Particular solutions in a notched hexagon

The vertices are A(0, 0), B(2, 2), C(3, 0), D(4, 3), E(1, 4) and F(0, 3), anticlockwise. Enclose the lowest eigenvalues of the continuum −∇² with hard walls.

Bounds are rounded outwards (lower ones down, upper ones up), and the relative error ε is rounded up.

In polar coordinates about a corner, with θ = 0 on the next side and continuous across the polygon, write [ν] = J_ν(1.77r) sin νθ. If ν is a multiple of 180°/angle, this vanishes on both adjacent sides. The sum u of the terms below solves −∇²u = 1.77²u exactly, and is fitted to be small on the walls. Every fit starts from an accurate finite-element estimate of the level.

corner | angle | terms | r, θ at (1.4, 2.8) | value there
A | 45° | −1.28[4] | 3.130, 18.4° | −0.48567
B | 288.43° | 1.29[0.624] − 0.33[1.248] + 0.98[1.872] − 0.13[2.496] − 0.9[3.120] − 0.28[3.744] + 1.61[4.368] | 1.000, 190.3° | 0.86477
C | 45° | 0.47[4] | 3.225, 48.2° | −0.03995
D | 90° | −1[2] − 1.14[4] | 2.608, 22.8° | −0.53973
E | 116.57° | 0.93[1.544] − 1.02[3.088] | 1.265, 63.4° | 0.51207
F | 135° | 1.24[4/3] − 0.53[8/3] + 0.69[4] | 1.414, 81.9° | 0.68957

side | u at its midpoint, corner by corner | proved bound on its size along the side
AB | −0.069 + 0.451 − 0.420 + 0.047 = 0.009 | 0.024
BC | 0.480 + 0.226 − 0.172 − 0.531 = 0.003 | 0.033
CD | 0.2838 + 0.2656 − 0.1273 − 0.4084 = 0.0137 | 0.020
DE | 0.005 − 0.475 + 0.144 + 0.304 = −0.022 | 0.040
EF | −0.220 + 0.379 + 0.002 − 0.140 = 0.021 | 0.023
FA | 0.303 − 0.092 + 0.210 − 0.436 = −0.015 | 0.023

On the disc of radius 1 about (1.4, 2.8), the angular mean of u is 1.0011 J₀(1.77r), whose square integrates to 1.0011²π×1²(J₀² + J₁²), with J₀ = 0.3574 and J₁ = 0.5808 at the rim. So ‖u‖ ≥ 1.21. Then ε = (wall maximum)√area/‖u‖ ≤ 0.040√9.5/1.21 ≤ 0.11, and Moler–Payne puts a level between 1.77²/(1 ± ε), in [2.82, 3.53]. It is λ₁, since finite elements prove λ₂ ≥ 4.85. Longer sums, with the wavenumber refitted, give:

terms | relative error ε | lower | upper | time
24 | 0.020 | 3.11 | 3.25 | 0.3 s
32 | 0.00075 | 3.1722 | 3.1771 | 0.4 s
40 | 6.5×10⁻⁵ | 3.17446 | 3.17488 | 0.5 s
48 | 3.4×10⁻⁵ | 3.17455 | 3.17478 | 0.5 s

With one corner left out and all 40 terms placed at the others, ε is useless without B (ν = 0.624), 0.031 without F (ν = 4/3), 0.015 without E (ν = 1.544), 8.8×10⁻⁵ without A (ν = 4), 7.8×10⁻⁵ without C (ν = 4) and 6.2×10⁻⁵ without D (ν = 2).

Higher levels are enclosed in the same way, and numbered by finite-element bounds on their neighbours.

level | the one before ≤ | the next ≥ | ε, 48 terms | enclosure
2 | 3.18 | 7.20 | 1.5×10⁻⁵ | 4.89836 to 4.89851
3 | 4.90 | 9.25 | 1.7×10⁻⁵ | 7.29754 to 7.29780
4 | 7.30 | 11.0 | 9.1×10⁻⁵ | 9.4122 to 9.4140